Stretching zero-point energy of FBO

Consider the 2 bonds of FBO, leaving out all other motion: 1 is B–F (1.286 Å, a = 2.08 Å⁻¹); 2 is B–O (1.207 Å, a = 2.1 Å⁻¹). With Δrᵢ a bond's extension and aᵢ its Morse parameter, let xᵢ = aᵢΔrᵢ ∈ ℝ, pᵢ = −i∂/∂xᵢ and yᵢ = 1 − exp(−xᵢ). Wilson's kinetic matrix and B3LYP/def2-TZVPP force constants, rounded and without couplings under 0.4%, give symmetric matrices g and f. In cm⁻¹, H = p·gp + y·fy, with

p·gp = 10.46p₁² + 11.4p₂² − 13.38p₁p₂,
y·fy = 49290y₁² + 80310y₂² + 6933y₁y₂.

Bound its lowest eigenvalue E. All claims are about this model, not about experiment.

Bounds, including any figure marked "at least" or "at most", are rounded outwards (lower ones down, upper ones up); within lower bounds, ε and d·η/2 are rounded up, and the bonds' energies down, while the full N is shrunk slightly. The percentages below come from the printed numbers.

Uncoupled, each bond would be a Morse oscillator with energy √(gᵢᵢfᵢᵢ) − gᵢᵢ/4, in all 715.419 + 953.985 = 1669.404. Since |2gᵢⱼpᵢpⱼ| ≤ ε(gᵢᵢpᵢ² + gⱼⱼpⱼ²) for ε = |gᵢⱼ|/√(gᵢᵢgⱼⱼ), and likewise for f, paying for the cross terms leaves the shares (0.387, 0.387) of the gᵢᵢ and (0.944, 0.944) of the fᵢᵢ. So E ≥ 432.98 + 577.23 = 1010.21, and with one quantum in bond 1 the next level is at least 1870.11.

Completing a square with any vector field F(x) gives p·gp ≥ div F − F·g⁻¹F. Take F = N(y − η) for a matrix N with diagonal d, so that div F = Σdᵢ(1 − yᵢ), and put η = f⁻¹d/2. What remains is a quadratic form, and

E ≥ tr N − d·η/2 whenever f − Nᵀg⁻¹N ⪰ 0.

For N = diag(431.7, 643.2) that matrix has the pivots 20800, 15.2, and E ≥ 1074.9 − 2.12. The choice N = √(gf) makes the matrix vanish. Its trace is half the sum of the harmonic frequencies 1023.3, 2119.4, which before their rounding is at least 1571.33. It has d = (658.40, 912.94) and η = (0.00630, 0.00541), whose unrounded values give d·η/2 ≤ 4.55. A rounded version that passes the test exactly is N = [658.39, −318.84; −184.7, 912.93], which gives 1566.77.

From above, take the product of exp(−bᵢ(1 − mᵢ)xᵢ + bᵢyᵢ), with b = (68.65, 83.93) and means ⟨y⟩ = m = (0.00689, 0.00566). Its energy is 832.26 (kinetic) + 832.25 (variances) + 5.18 (m·fm). Ritz's method multiplies it by polynomials in y. Each distance below is to the best opposite bound, 1567.0613 or 1567.0630, relative to the anharmonic correction 4.55.

method | bound | distance | time
N diagonal | ≥ 1072.78 | 10900% | 30 ms
N full (4 entries) | ≥ 1566.78 | 6.2% | 2 ms
degree 0 (1 function) | ≤ 1669.7 | 2260% | 10 ms
degree 2 (6 functions) | ≤ 1575.1 | 177% | 10 ms
degree 4 (15 functions) | ≤ 1567.82 | 17% | 40 ms
degree 6 (28 functions) | ≤ 1567.143 | 1.8% | 10 ms
degree 8 (45 functions) | ≤ 1567.0708 | 0.21% | 10 ms
degree 12 (91 functions) | ≤ 1567.0630 | 0.037% | 20 ms

Temple's inequality, with the variance 0.4854 at degree 12 and the next level's bound 1870.11, gives E ≥ 1567.0613. That beats the full N. So 1567.0613 ≤ E ≤ 1567.0630 for FBO, and the uncoupled value is too high by at least 100.

Relative to the diagonal, bonds 1 and 2 are coupled by −0.613 in g and 0.055 in f, and their y's have correlation −0.361 in the Ritz state. Ignoring it costs at most 500 from below (N diagonal) and at most 110 from above (a product).

Gaps and ratios use the printed bounds unless stated. Intermediate decimals and uncertified values are each rounded from full precision. The final lower bound is from Temple's inequality. The rounded N that is printed proves less.